A particle in a polyiamond of 36 triangles

·· ·· ·· ·· ·· ▲A ·· ·· ·· ·· ·· ··
·· ·· ·· ·· ▲B ▼C ·· ·· ·· ·· ·· ··
·· ·· ·· ▲D ▼E ▲F ▼G ▲H ▼I ▲J ·· ··
▲K ▼L ▲M ▼N ▲O ▼P ▲Q ▼R ▲S ▼T ▲U ▼V
▼W ▲X ▼Y ·· ▼Z ▲a ▼b ·· ▼c ▲d ·· ··
·· ▼e ▲f ·· ▲g ▼h ·· ·· ·· ▼i ▲j ··

These equilateral triangles of side 1 are joined along their common edges. Bound the lowest eigenvalue λ₁ of the continuum −∇² with hard walls. Which corners limit the accuracy?

Bounds are rounded outwards (lower ones down, upper ones up), and the tabulated levels μ are rounded down. Gaps come from the printed bounds.

The area is 9√3, so Faber–Krahn gives λ₁ ≥ 1.165. Along the three lattice directions, chord lengths ℓ are at most (6, 4, 4) in R; (6, 5, 3) in N; (4, 4, 4) in H. Each chord costs at least π²/ℓ², |∇ψ|² is 2/3 of the three squared derivatives' sum, and no triangle, listed or not, has a smaller Σ1/ℓ² than the first, so λ₁ ≥ (2π²/3)(1/36 + 1/16 + 1/16) ≥ 1.005.

Crouzeix–Raviart functions are linear on each triangle and match only at edge midpoints. Their lowest level μ obeys μu = 16u − 4s, where s sums u over the other edges of an edge's two triangles. By Collatz–Wielandt, the largest s/u for any positive u on the 40 inner edges bounds μ from below:

edge | u | s | s/u ≤
AC | 4 | 11 | 2.750
BC | 11 | 4 + 34 = 38 | 3.455
BE | 34 | 11 + 41 + 63 = 115 | 3.383
DE | 41 | 34 + 44 + 63 = 141 | 3.440
DN | 44 | 41 + 45 + 66 = 152 | 3.455
EF | 63 | 34 + 41 + 57 + 86 = 218 | 3.461
FG | 57 | 63 + 86 + 48 = 197 | 3.457
FP | 86 | 63 + 57 + 86 + 91 = 297 | 3.454
GH | 48 | 57 + 40 + 69 = 166 | 3.459
HI | 40 | 48 + 69 + 19 = 136 | 3.400
HR | 69 | 48 + 40 + 83 + 67 = 238 | 3.450
IJ | 19 | 40 + 25 = 65 | 3.422
JT | 25 | 19 + 44 + 22 = 85 | 3.400
KL | 8 | 5 + 22 = 27 | 3.375
KW | 5 | 8 + 7 = 15 | 3.000
LM | 22 | 8 + 45 + 23 = 76 | 3.455
MN | 45 | 44 + 22 + 23 + 66 = 155 | 3.445
MY | 23 | 22 + 45 + 11 = 78 | 3.392
NO | 66 | 44 + 45 + 86 + 53 = 228 | 3.455
OP | 86 | 86 + 66 + 53 + 91 = 296 | 3.442
OZ | 53 | 66 + 86 + 31 = 183 | 3.453
PQ | 91 | 86 + 86 + 83 + 60 = 315 | 3.462
QR | 83 | 69 + 91 + 60 + 67 = 287 | 3.458
Qb | 60 | 91 + 83 + 33 = 207 | 3.450
RS | 67 | 69 + 83 + 44 + 36 = 232 | 3.463
ST | 44 | 25 + 67 + 36 + 22 = 150 | 3.410
Sc | 36 | 67 + 44 + 12 = 123 | 3.417
TU | 22 | 25 + 44 + 7 = 76 | 3.455
UV | 7 | 22 | 3.143
WX | 7 | 5 + 11 + 6 = 22 | 3.143
XY | 11 | 23 + 7 + 6 = 36 | 3.273
Xe | 6 | 7 + 11 + 2 = 20 | 3.334
Za | 31 | 53 + 33 + 21 = 107 | 3.452
ab | 33 | 60 + 31 + 21 = 112 | 3.394
ah | 21 | 31 + 33 + 7 = 71 | 3.381
cd | 12 | 36 + 5 = 41 | 3.417
di | 5 | 12 + 2 = 14 | 2.800
ef | 2 | 6 | 3.000
gh | 7 | 21 | 3.000
ij | 2 | 5 | 2.500

So μ ≥ 16 − 4×232/67 = 144/67, from RS. Liu's bound 1/λ₁ ≤ 1/μ + (0.1893h)² allows for what such functions miss on triangles of side h. With h = 1 it gives λ₁ ≥ 1.995. From above, take a continuous piecewise linear ψ with these values on the lattice with h = 1/2, where dots lie on the wall:

                         ·
                       ·   ·
                     ·   0   ·
                   ·   1   ·
                 ·   4   ·   ·   ·   ·   ·
               ·   8  12  12  10   7   4   ·
     ·   ·   ·   8  15  19  18  14   9   4   ·   ·   ·
   ·   1   2   4  11  18  19  14   9   5   2   0   ·
 ·   0   1   2   ·  10  15  11   ·   3   ·   ·   ·
   ·   0   1   ·   ·   7   7   ·   ·   1   ·
     ·   0   ·       ·   3   ·       ·   0   ·
       ·   0   ·   ·   1   ·           ·   0   ·
         ·   ·   ·   ·   ·               ·   ·   ·

With Σψ² = 3504 and Σψψ′ = 8680 over neighbouring pairs, λ₁ ≤ 32(10512 − 8680)/(10512 + 8680) ≤ 3.055. On finer meshes, the same two methods give:

h | edges | μ | lower | upper | gap/upper | time
1/2 | 188 | 2.515 | 2.459 | 3.040 | 19% | 10 ms
1/4 | 808 | 2.639 | 2.623 | 2.836 | 7.5% | 20 ms
1/8 | 3344 | 2.6901 | 2.686 | 2.768 | 3.0% | 40 ms
1/16 | 13600 | 2.71107 | 2.710 | 2.743 | 1.2% | 0.5 s (also bounding λ₂ to λ₅)

The finest mesh also proves λ₂ ≥ ρ = 4.74. For a normalized trial state u of energy Λ < ρ and a field σ with div σ = −Λu, let η² = ∫|σ − ∇u|². Lehmann–Goerisch gives 1/λ₁ ≤ 1/Λ + ρη²/(Λ²(ρ − Λ)).

degree | triangles | η² | lower | upper Λ | gap/upper | time
2 | 144 | 0.060 | 2.63 | 2.77 | 5.1% | 10 ms
4 | 144 | 0.016 | 2.699 | 2.737 | 1.4% | 20 ms
2 | 320, graded | 0.0086 | 2.713 | 2.734 | 0.77% | 20 ms
4 | 496, graded | 7.4×10⁻⁵ | 2.72622 | 2.726404 | 0.0067% | 50 ms

At a corner of angle θ, ψ grows as r to the power 180°/θ. With degree 4 and no grading, the small triangles that touch singular corners hold these shares of η²:

corner shared by | angle | exponent | share
QRSbc | 300° | 3/5 | 44.7%
MNOYZ | 300° | 3/5 | 23.3%
BCEFG | 300° | 3/5 | 22.8%
STUcd | 300° | 3/5 | 5.9%
DLMN | 240° | 3/4 | 1.7%
Zagh | 240° | 3/4 | 0.8%
JTUV | 240° | 3/4 | 0.4%
the other nine together | – | – | <0.1%

The rest of the mesh holds 0.4%.